Second-order bounds on the local spin of Li in quartet LiC

LiC has a bond of 1.88 Å, with z pointing from Li to C. Ĥ is the Coulomb Hamiltonian of 5 electrons (4 more are frozen) in 8 orbitals: 3σ² 4σ¹ 1π² of Hartree–Fock (ROHF) in cc-pVTZ, and the 4 virtual combinations closest to the ANO-RCC-MB space. Its rounded integrals define a finite-basis problem, not the continuum one. Energies are in Eh, with totals counted from E(ROHF) = −45.194 Eh. The spin-averaged Fock levels are 3σ −0.608 (81% on C), 4σ −0.056 (98% on C), 1π −0.039 (90% on C), 5σ 0.015 (99% on Li), 2π 0.126 (90% on Li) and 6σ 0.244 (80% on Li). Percentages are uncertified weights of orbitals on atoms and, below, of vectors in excitations i → a of the ROHF determinant (only the largest are listed).

ψ is the lowest of 144 ⁴A₂ states (in C₂v), and A is the local spin of Li, S² of the electrons in its valence atomic orbitals. Operators are projected on these states. Atomic orbitals are the valence ANO-RCC-MB functions, projected on the active orbitals and Löwdin-orthogonalized. Enclose ⟨A⟩ in ψ with a width quadratic in the error of the trial states φ: configuration interaction truncated by excitation rank. A sharp floor under the second level may be used. Bounds are rounded outwards. Widths are taken from the printed bounds; other table entries, intermediate steps and diagnostics use unrounded values.

As exceptions, shares of the width and ratios quoted in the text come from the printed numbers. The bound s on the sine of φ's angle to ψ is rounded up.

On the ⁴A₂ states, verified factorizations give A₋ = 0 ≤ A ≤ A₊ = 6. The second ⁴A₂ level (84% 4σ → 5σ), rounded down, is β = 0.122. A verified Cholesky factorization of Ĥ − β plus a rank-one term proves that only ψ lies below it (this step needs the whole matrix, and is not timed below). Let E and a be the means in φ, r = (Ĥ − E)φ, σ = ‖r‖ and f = (A − a)φ. By Temple and Eckart, the sine of φ's angle to ψ is at most s = σ/√(σ² + (β − E)²).

For x ⊥ φ, subtracting [Ĥ, |x⟩⟨φ| − |φ⟩⟨x|] from A leaves ⟨A⟩ unchanged since ψ is an eigenstate (the hypervirial theorem). In φ, the mean becomes a′ = a − 2⟨r, x⟩ and the spread ρ = ‖f − Kx‖, where K is Ĥ − E projected off φ. Splitting ψ along and across φ then puts ⟨A⟩ between a′ ∓ 2sρ + s²(A∓ − a′ ∓ 2σ‖x‖), and solving Kx ≈ f removes the term linear in s.

CISDT has E = −0.0135 and σ = 0.001820, so s = 0.001820/√(0.001820² + 0.1355²) ≈ 0.0135. It has a = 0.46437, ‖f‖ = 0.5233 and ⟨r, f⟩ = −1.45×10⁻⁵. On f, K has mean 0.59525 and root mean square 0.70164, so the best multiple is x = (0.59525/0.70164²) f = 1.21 f, with ρ = 0.5233×√(1 − (0.59525/0.70164)²) ≈ 0.277. With x minimizing ρ among m vectors f, Kf, …:
m | ms | ρ | ‖x‖ | a′ | 2sρ | lower | upper
0 | – | 0.523 | 0 | 0.46437 | 0.0141 | 0.450 | 0.480
1 | 0.4 | 0.277 | 0.633 | 0.46440 | 0.00744 | 0.456 | 0.473
2 | 2 | 0.171 | 1.02 | 0.46441 | 0.00458 | 0.459 | 0.470
4 | 3 | 0.0776 | 1.42 | 0.46445 | 0.00208 | 0.4622 | 0.4676
8 | 4 | 0.0131 | 1.61 | 0.46443 | 0.000353 | 0.4639 | 0.4658
16 | 5 | 0.000579 | 1.63 | 0.46443 | 1.56×10⁻⁵ | 0.4643 | 0.4655

At m = 16 the bounds are 0.46443 − 1.56×10⁻⁵ − 0.000180×(0.464 + 0.0059) and 0.46443 + 1.56×10⁻⁵ + 0.000180×(5.536 + 0.0059). The two terms in ρ are then 2.6% of the width, against 94% at m = 0. The last x is 74% 1π → 2π, 10% 4σ → 5σ and 4.5% 3σ → 6σ, and its largest contributions to a′ − a are 3.9×10⁻⁵ (3σ² 1π² → 2π² 6σ²), 1.3×10⁻⁵ (3σ 4σ 1π² → 2π² 6σ²) and 9.0×10⁻⁶ (3σ² 4σ 1π → 5σ 2π 6σ²).

Diagonalization gives 0.4644, from which these errors are counted. Each row uses the first m within 15% of its best width (before clipping to A's range), and the last column divides its width by 0.0721, the distance from ROHF's 0.3923 to the uncertified true 0.4644 (A₋ or A₊ marks a bound no better than that):
φ | dimension | σ | s | error of a | of the last a′ | width at m = 0 | m used | lower | upper | relative width
ROHF | 1 | 0.101 | 0.638 | −0.072 | −0.0032 | 3.4 | 2 | A₋ | 3.1 | 43
CIS | 14 | 0.0993 | 0.629 | −0.079 | −0.0023 | 3.3 | 2 | A₋ | 3.0 | 42
CISD | 59 | 0.0300 | 0.217 | 0.0032 | −0.00064 | 0.76 | 8 | 0.43 | 0.74 | 4.3
CISDT | 116 | 0.00182 | 0.0135 | −6.2×10⁻⁵ | −1.1×10⁻⁶ | 0.030 | 16 | 0.4643 | 0.4655 | 0.017

From CIS to CISDT, s falls 47-fold, the plain width 110-fold and the corrected one 2500-fold. The ROHF value, 0.39234, is first excluded by CISD, and CISDT proves that correlation in this space raises ⟨A⟩ by 0.0719 to 0.0732.

Changing Li–C from 1.88 Å, with new orbitals, CISDT gives:
Li–C | ROHF | range | s | m | ρ | a′ | lower | upper
1.60 Å | 0.417 | [0, 6] | 0.013 | 16 | 0.00035 | 0.47706 | 0.47697 | 0.47792
2.20 Å | 0.364 | [0, 6] | 0.017 | 16 | 0.0012 | 0.4506 | 0.4504 | 0.4523
2.50 Å | 0.342 | [0, 6] | 0.024 | 16 | 0.0023 | 0.4427 | 0.4423 | 0.4460
3.00 Å | 0.369 | [0, 6] | 0.035 | 16 | 0.0066 | 0.4832 | 0.4821 | 0.4903

So ⟨A⟩ is lower at 2.50 Å than at any other value shown.